The transverse-field Ising model on a pentagonal prism, at Γ = 2

With Pauli matrices on 10 sites, H = C − Γ Σ Xᵢ and C = Σ J ZᵢZⱼ over 15 bonds:
J = 2 on 1–2, 1–5, 2–3, 3–4, 4–5, 6–7, 6–10, 7–8, 8–9, 9–10
J = 1 on 1–6, 2–7, 3–8, 4–9, 5–10
Bound the lowest energy E₀.

Bounds are rounded outwards (lower ones down, upper ones up), and the values g(b) are rounded down before they are summed. Errors come from the printed bounds.

C is least, −17, in 10 configurations, such as {2,4,5,6,8} down, which frustrates 4–5, 9–10. So −17 − 10×2 = −37 ≤ E₀ ≤ −20, the energy with every X = 1. Give each site half of its bonds' energy, of size at most ½Σ|J|. Xᵢ anticommutes with that, so E₀ ≥ −10×√(2² + 2.5²) ≥ −32.016. That ignores frustration. Sharing out only 0.75C, and bounding the rest by C's minimum, E₀ ≥ −0.25×17 − 10×√(2² + 1.875²) ≥ −31.665.

No off-diagonal element is positive, so E₀ ≥ min Hψ/ψ over configurations, for any ψ > 0 (Barta). Take ψ = r^(C/2) with r = 0.823. If flipping site i raises C by 2bᵢ, then Hψ/ψ = Σ g(bᵢ) with g(b) = −b/2 − 2×0.823ᵇ, which is at least −3.256 at b = 5, −2.615 at 3, −2.146 at 1, −1.931 at −1, −2.088 at −3, −2.798 at −5. The worst configuration at each value of C:
C | configurations | down spins of the worst | Hψ/ψ
−17 | 10 | {2,4,5,6,8} | 6g(5) + 4g(1) ≥ −28.12
−15 | 20 | {2,4,6,8} | 6g(5) + 2g(1) + 2g(−1) ≥ −27.69
−13 | 20 | {1,2,4,6,8} | 4g(5) + 2g(3) + 2g(1) + 2g(−1) ≥ −26.408
−11 | 20 | {1,4,6,8} | 2g(5) + 4g(3) + 2g(1) + 2g(−1) ≥ −25.126
−9 | 20 | {1,3,4,6,8} | 6g(3) + 2g(1) + 2g(−1) ≥ −23.844
−7 | 70 | {2,3,5,6} | 3g(5) + g(3) + 4g(1) + g(−3) + g(−5) ≥ −25.853
−5 | 140 | {2,5,6} | 4g(5) + 2g(1) + 2g(−1) + 2g(−5) ≥ −26.774
−3 | 140 | {1,2,4,6} | g(5) + 3g(3) + 2g(1) + 2g(−1) + g(−3) + g(−5) ≥ −24.141
−1 | 80 | {1,3,6} | g(5) + 3g(3) + 4g(−1) + g(−3) + g(−5) ≥ −23.711
1 | 60 | {2,3,4,6} | g(5) + 4g(1) + 2g(−1) + 3g(−3) ≥ −21.966
3 | 140 | {1,2,4} | g(5) + 2g(3) + 2g(1) + 3g(−3) + 2g(−5) ≥ −24.638
5 | 140 | {2,6} | 2g(5) + 2g(1) + 2g(−1) + 4g(−5) ≥ −25.858
7 | 60 | {1,2,6} | g(3) + 2g(1) + 4g(−1) + 3g(−5) ≥ −23.025
9 | 40 | {1,6} | 2g(3) + 4g(−1) + 4g(−5) ≥ −24.146
11 | 20 | {1,2,3} | 2g(1) + 2g(−1) + 4g(−3) + 2g(−5) ≥ −22.102
13 | 20 | {1,2} | 2g(1) + 2g(−1) + 2g(−3) + 4g(−5) ≥ −23.522
15 | 22 | {1} | g(5) + 2g(−1) + g(−3) + 6g(−5) ≥ −25.994
25 | 2 | {} | 10g(−5) ≥ −27.98
So Barta's bound is E₀ ≥ −28.12.

The eigenvector certifies −26.06293 ≤ E₀ ≤ −26.06292. It has mean X ≈ 0.71, and weight ≈ 0.25 on the 10 minima of C. Optimized Barta and Rayleigh bounds, with sizes counted after symmetry, and errors from that upper end relative to the 6.06292 that it gains below −20:
  log ψ ∝ C (1 parameter): −28.101 (34%) and −25.765 (4.9%)
  a weight per bond (2 parameters): −27.793 (29%) and −25.874 (3.1%)
  + ZᵢZⱼ at distance 2 (4 parameters): −26.408 (5.7%) and −26.043 (0.33%)
  + all ZᵢZⱼ (5 parameters): −26.299 (3.9%) and −26.049 (0.23%)
  + any function of each bᵢ (6 parameters): −26.252 (3.1%) and −26.0559 (0.12%)
Minimizing ⟨H⟩ subject only to ⟨O†O⟩ ≥ 0 needs no enumeration. It gives −27.317 (21%; 16 moments) with O spanned by 1 and single Paulis, −27.317 (21%; 30 moments) with bond ZZ too and −26.557 (8.1%; 157 moments, 0.6 s) with all bond strings.

The two simple lower bounds at other fields, each retuned, with wC shared out among the sites and the rest bounded by C's minimum:
Γ | w | anticommutation ≥ | r | Barta ≥ | E₀ ≤
0.25 | 0.1 | −18.84 | 0.57 | −17.67 | −17.27
1 | 0.35 | −24.34 | 0.7362 | −21.25 | −20.02
3 | 1 | −39.06 | 0.8671 | −36.23 | −33.99
10 | 1 | −103.08 | 0.953 | −102.29 | −101.13